Bottom of the lowest band, from local energies, in a base-centred orthorhombic lattice with space group Cmme

A particle in the infinite continuum has H = −∇² + V, where

V = C₁ − C₂
C₁ = cos z
C₂ = cos x sin y sin z

The coordinates are the phases bᵢ·r of the conventional cell's reciprocal basis, so ∇² = ∂x² + 1.5∂y² + 0.5∂z², with energies in units of ħ²b₁²/2m. Reciprocal vectors G = (h, j, l) have integer entries with h + j even, and |G|² = h² + 1.5j² + 0.5l². Bound the least energy E₀, which is measured from V's mean.

Bounds are rounded outwards (lower ones down, upper ones up). Percentages come from the printed numbers.

Term by term V ≥ −(1×1 + 1×1) = −2, and subdividing the cell proves V ≥ v = −1.42. To improve on E₀ ≥ −1.42, write H = (∇ + ∇S)†·(∇ + ∇S) + ε, with S real and periodic. Here ε = V + ∇²S − |∇S|² is the local energy of exp(−S). The first term is nonnegative and annihilates exp(−S), so min ε ≤ E₀ ≤ max ε (Barta).

Build S from C₁ and C₂. Each symmetrized wave C below has −∇²C = tC, so its coefficient in ∇Cᵢ·∇Cⱼ is that in CᵢCⱼ times (tᵢ + tⱼ − t)/2.

wave | t | size at most
C₁ | 0.5 | 1
C₂ | 3 | 1
C₃ = cos 2z | 2 | 1
C₄ = cos 2x | 4 | 1
C₅ = cos x sin y sin 2z | 4.5 | 1
C₆ = cos 2x cos 2z | 6 | 1
C₇ = cos 2y | 6 | 1
C₈ = cos 2y cos 2z | 8 | 1
C₉ = cos 2x cos 2y | 10 | 1
C₁₀ = cos 2x cos 2y cos 2z | 12 | 1

C₁² = 1/2 + (1/2) C₃, so |∇C₁|² = 1/4 − (1/4) C₃
C₁C₂ = (1/2) C₅, so ∇C₁·∇C₂ = −(1/4) C₅
C₂² = 1/8 − (1/8) C₃ + (1/8) C₄ − (1/8) C₆ − (1/8) C₇ + (1/8) C₈ − (1/8) C₉ + (1/8) C₁₀, so |∇C₂|² = 3/8 − (1/4) C₃ + (1/8) C₄ − (1/8) C₈ + (1/4) C₉ − (3/8) C₁₀

For S = s₁C₁ + s₂C₂, ε has mean −0.25 s₁² − 0.375 s₂², and its terms include C₁ times 1 − 0.5 s₁ and C₂ times −1 − 3 s₂.

The coefficients 2 and −1/3 would make ∇²S cancel V. Tuned for a term-by-term estimate, S = 0.33 C₁ − 0.33 C₂ gives
ε = −0.0680625 + 0.835 C₁ − 0.01 C₂ + 0.05445 C₃ − 0.0136125 C₄ − 0.05445 C₅ + 0.0136125 C₈ − 0.027225 C₉ + 0.0408375 C₁₀.
The waves add up to at most 1.0492 in size, so E₀ ≥ −1.118.

Tuned for the true minimum, S = 0.79 C₁ − 0.27 C₂ gives
ε = −0.1833625 + 0.605 C₁ − 0.19 C₂ + 0.17425 C₃ − 0.0091125 C₄ − 0.10665 C₅ + 0.0091125 C₈ − 0.018225 C₉ + 0.0273375 C₁₀.
At (0, π/2, π), ε ≈ −0.641, and subdivision proves −0.645 ≤ ε ≤ 0.64 everywhere.

Since min ε is concave in S, it can be maximized numerically, and then proved by subdivision. The listed waves join S in order of their terms' sizes in the last ε above. The shortfall is measured from the upper end of −0.56007 ≤ E₀ ≤ −0.56006, which Ritz's method and a Schur complement give in 702 fully symmetric functions (the ground state is positive, so it has that symmetry).

waves in S | rounded coefficients of C₁, C₂ | E₀ ≥ | relative shortfall | time
C₁ and C₂ | 0.80, −0.27 | −0.644 | 15% | 0.1 s
+ C₃, C₅ | 1.0, −0.29 | −0.617 | 10% | 0.2 s
+ C₄, C₉, C₁₀ | 1.1, −0.30 | −0.584 | 4.3% | 6.2 s
+ C₆, C₇, C₈ | 1.1, −0.31 | −0.578 | 3.2% | 0.7 s
+ 10 more from the previous row's ε | 1.3, −0.32 | −0.5636 | 0.63% | 1.0 s

Second-order perturbation theory gives −1²×(1/2)/0.5 − 1²×(1/8)/3 ≈ −1.042, which is provably too low, by about 86% of |E₀|.

Scale V by λ, and compare the first row's bound and relative shortfall with those of the Schur complement on the 4 functions of least t, which lowers λV among the rest to a floor proved afresh for each λ. Barta's bounds use the unrounded coefficients.

λ | E₀ at most | floor of λV | rounded coefficients in S | Barta | Schur
0.25 | −0.0592574 | −0.354 | 0.35, −0.078 | −0.0905 (53%) | −0.0592670 (0.016%)
1 | −0.56006 | −1.42 | 0.80, −0.27 | −0.644 (15%) | −0.5631 (0.54%)
4 | −3.24 | −5.66 | 1.6, −0.84 | −3.56 (9.9%) | −3.68 (14%)
16 | −15.9 | −22.7 | 3.0, −2.2 | −17.5 (10%) | −23.7 (49%)

Barta's bound is the higher only at λ = 4 and 16.